A wire network of four cells at flux 1/10 per square

1 2 3 ·
1 1 3 4

Equal digits mark the unit squares of one cell, and thin wires follow the cells' outlines. With f = 1/10 flux quanta per square, bound the lowest eigenvalue λ of (−i d/ds − a)², where a is the vector potential along a wire and junctions are Kirchhoff. In a superconductor, λ sets the Little–Parks shift of Tc.

Bounds are rounded outwards (lower ones down, upper ones up). Percentages come from the printed bounds.

From the picture's lower left corner, the junctions are at A(1, 2), B(2, 2), C(2, 1), D(3, 1), E(2, 0), F(3, 0). A ring of length P whose flux is δ from an integer costs at least (2πδ/P)². Share out each wire's kinetic energy among rings:

cells enclosed | wires | P | flux | level | share | share×level ≥
4 | DF DF′ | 4 | 1/10 | π²/400 | 1/2 | 0.0123
1, 2 | AB AE BC CE | 8 | 2/5 | π²/100 | 1/2 | 0.0493
1, 3 | AC AE BC BD DF EF | 12 | 1/2 | π²/144 | 1/2 | 0.0342
2, 3, 4 | AB AC BD CE DF′ EF | 10 | 2/5 | 4π²/625 | 1/2 | 0.0315

No wire's shares may exceed 1 in all, and each wire collects share×level from every ring through it. The phase θ is for later.

wire | cells beside it | ℓ | θ = 2πf∫x dy | share used | cost per probability
AB | 2 | 1 | 0 | 1 | 0.0493 + 0.0315 = 0.0808
AC | 1, 2 | 2 | −π/5 | 1 | 0.0342 + 0.0315 = 0.0657
AE | 1 | 5 | 0 | 1 | 0.0493 + 0.0342 = 0.0835
BC | 2, 3 | 1 | −2π/5 | 1 | 0.0493 + 0.0342 = 0.0835
BD | 3 | 2 | −3π/5 | 1 | 0.0342 + 0.0315 = 0.0657
CE | 1, 3 | 1 | −2π/5 | 1 | 0.0493 + 0.0315 = 0.0808
DF | 3, 4 | 1 | −3π/5 | 1 | 0.0123 + 0.0342 = 0.0465
DF′ | 4 | 3 | −4π/5 | 1 | 0.0123 + 0.0315 = 0.0438
EF | 3 | 1 | 0 | 1 | 0.0342 + 0.0315 = 0.0657

The cheapest wire bounds the whole, so λ ≥ 0.0438, set by DF′. From above, London's trial state has constant modulus. If its phase winds (0, 0, 0, 0) times around the cells, its loop currents 2πj obey Kirchhoff's equations, with lengths as resistances and winding − flux as the source:

8j₁ − 2j₂ − j₃ = −3/10
−2j₁ + 4j₂ − j₃ = −1/10
−j₁ − j₂ + 6j₃ − j₄ = −1/5
−j₃ + 4j₄ = −1/10

Thus j ≈ (−0.06345, −0.07241, −0.06276, −0.04069), and Σj×(right side) ≈ 0.042897. Times 4π², over the total length 17, this gives λ ≤ 0.09962. The windings (1, 0, 0, 0) give the next-lowest value, 0.1573.

Solving on each wire gives an exact count. The levels below k² number Σ⌊kℓ/π⌋ plus the negative pivots of the Hermitian matrix with diagonal Σ cot kℓ and off-diagonals −Σexp(iθ)/sin kℓ.

Here every kℓ is below π, so only the pivots count.

k | pivots, A to F | count
0.3021 | 4.72, 5.47, 3.61, 4.31, 3.51, 0.0018 | 0
0.3022 | 4.72, 5.47, 3.61, 4.31, 3.51, −0.00064 | 1

The count gives 0.091264 ≤ λ ≤ 0.091325. The rings reach 48% of that upper bound, and London's exceeds it by 9.1%.

The three methods at this and other fields:

flux f | rings' bound, best shares | λ | London's bound | windings
1/12 | 0.0370 | 0.0661 to 0.0662 | 0.0692 | (0, 0, 0, 0)
1/10 | 0.0447 | 0.091264 to 0.091325 | 0.0997 | (0, 0, 0, 0)
1/6 | 0.0725 | 0.125 to 0.126 | 0.138 | (1, 0, 0, 0)
1/4 | 0.0691 | 0.120 to 0.121 | 0.151 | (1, 0, 1, 0)
1/3 | 0.0472 | 0.118 to 0.119 | 0.146 | (1, 0, 1, 0)
5/12 | 0.0539 | 0.190 to 0.191 | 0.281 | (1, 0, 1, 0)
1/2 | 0.111 | 0.165 to 0.166 | 0.313 | (2, 0, 1, 1)